Ag³²⁺ with a weaker or stronger exclusion principle

Ag³²⁺ (phosphorus-like silver) has 15 electrons and a fixed nucleus, with H = Σᵢ(−½∇ᵢ² − 47/rᵢ) + W (continuum, nonrelativistic, atomic units), where W sums 1/rᵢⱼ over 105 pairs. Suppose that the electrons were fermions with g spin states: g = 2 is the real case, and g = 15 has the same lowest energy as bosons. Bound the lowest energy E(g) for g = 1, 2, 6, 8, 12 and 15.

Bounds on energies and on their ratios are rounded outwards (lower ones down, upper ones up). Gaps and percentages come from the printed numbers.

Without W, shell n holds gn² particles at −1104.5/n²:

g | shell populations | Σ 1/(2n²) | E(g) ≥
1 | 1, 4, 9, 1 | 49/32 | −3382.6
2 | 2, 8, 5 | 41/18 | −5031.7
6 | 6, 9 | 33/8 | −9112.2
8 | 8, 7 | 39/8 | −10768.9
12 | 12, 3 | 51/8 | −14082.4
15 | 15 | 15/2 | −16567.5

Smearing the 15 electrons to Gaussians of width s lowers their repulsion, and their difference from a screening charge (charges q shaped like exp(−r²/a²)) has a positive Coulomb energy. Dropping that square gives Onsager's inequality W ≥ Σᵢu(rᵢ) − D, with u(r) = maxₛ[Σq erf(r/√(a² + s²))/r − 1/(√(2π)s)] and D = ΣΣqq′/√(π(a² + a′²)). That leaves independent electrons, whose lowest levels we add up. This holds for every g, with g(2l + 1) places in each level of −½∇² − 47/r + u.

For g = 1, (q, a) = (1.7, 0.051), (5.2, 0.14), (8, 0.32) gives D ≤ 428.15 and, per electron, the lower bounds 1s −1019.96, 2s −211.72, 2p³ −207.52, 3s −80.22, 3p³ −78.10, 3d⁵ −73.99, 4s −41.39, so E(1) ≥ −2580.10 − 428.15 ≥ −3008.3. Hartree–Fock for 1s 2s 2p³ 3s 3p³ 3d⁵ 4s gives E(1) ≤ −2970.1.

For g = 2, (q, a) = (1.9, 0.033), (6.6, 0.099), (6.4, 0.28) gives D ≤ 622.29 (the unrounded sum of self-energies near 43.6, 176, 58.4 and cross terms near 136, 48.7, 160) and, per electron, the lower bounds 1s² −981.72, 2s² −197.08, 2p⁶ −189.65, 3s² −76.13, 3p³ −73.36, so E(2) ≥ −3867.84 − 622.29 ≥ −4490.2. Hartree–Fock for [Ne] 3s² 3p³ gives E(2) ≤ −4411.9.

For g = 6, (q, a) = (1.9, 0.018), (3.5, 0.035), (4.4, 0.096), (5.1, 0.16) gives D ≤ 1148.84 and, per electron, the lower bounds 1s⁶ −901.88, 2s⁶ −176.74, 2p³ −165.43, so E(6) ≥ −6968.01 − 1148.84 ≥ −8116.9. Hartree–Fock for 1s⁶ 2s⁶ 2p³ gives E(6) ≤ −7924.2.

For g = 8, (q, a) = (1.4, 0.015), (4.5, 0.028), (2.8, 0.061), (6.3, 0.15) gives D ≤ 1402.11 and, per electron, the lower bounds 1s⁸ −870.93, 2s⁷ −172.40, so E(8) ≥ −8174.24 − 1402.11 ≥ −9576.4. Hartree–Fock for 1s⁸ 2s⁷ gives E(8) ≤ −9327.2.

For g = 12, (q, a) = (3.7, 0.017), (7.6, 0.037), (3.6, 0.13) gives D ≤ 2106.12 and, per electron, the lower bounds 1s¹² −805.51, 2s³ −162.77, so E(12) ≥ −10154.43 − 2106.12 ≥ −12260.6. Hartree–Fock for 1s¹² 2s³ gives E(12) ≤ −11887.2.

For g = 15, (q, a) = (2.2, 0.014), (8.1, 0.028), (4.7, 0.054) gives D ≤ 2793.61 (the unrounded sum of self-energies near 138, 935, 163 and cross terms near 642, 209, 706) and, per electron, the lower bounds 1s¹⁵ −755.55, so E(15) ≥ −11333.25 − 2793.61 ≥ −14126.9. Hartree–Fock for 1s¹⁵ gives E(15) ≤ −13646.8. By hand, 15 copies of exp(−ζr) with ζ = 47 − 5 × 14/16 = 42.625 give −15ζ²/2 ≤ −13626.6.

Each gap, split by evaluating the steps in the determinant, against its exchange and self-interaction energy X (uncertified):

g | gap | gap/upper bound's size | smearing loss | dropped square | the rest | X | gap/X
1 | 38.2 | 1.3% | 14.6 | 23.3 | 0.3 | 74.1 | 0.52
2 | 78.3 | 1.8% | 35.8 | 41.8 | 0.7 | 90.0 | 0.87
6 | 192.7 | 2.4% | 90.3 | 100.9 | 1.5 | 126 | 1.5
8 | 249.2 | 2.7% | 114.6 | 132.7 | 1.9 | 137 | 1.8
12 | 373.4 | 3.1% | 166.6 | 203.8 | 3.0 | 172 | 2.2
15 | 480.1 | 3.5% | 210.9 | 265.1 | 4.1 | 197 | 2.4

Thomas–Fermi theory would make E proportional to g^(2/3), which ratios of the bounds can test.

g | (g/2)^(2/3) | E(g)/E(2), certified | that scaling is
1 | 0.630 | 0.661 to 0.682 | too small
6 | 2.080 | 1.764 to 1.840 | too large
8 | 2.520 | 2.077 to 2.171 | too large
12 | 3.302 | 2.647 to 2.779 | too large
15 | 3.832 | 3.039 to 3.202 | too large

So the exclusion principle costs Ag³²⁺ between 9156.6 and 9715.0 hartree.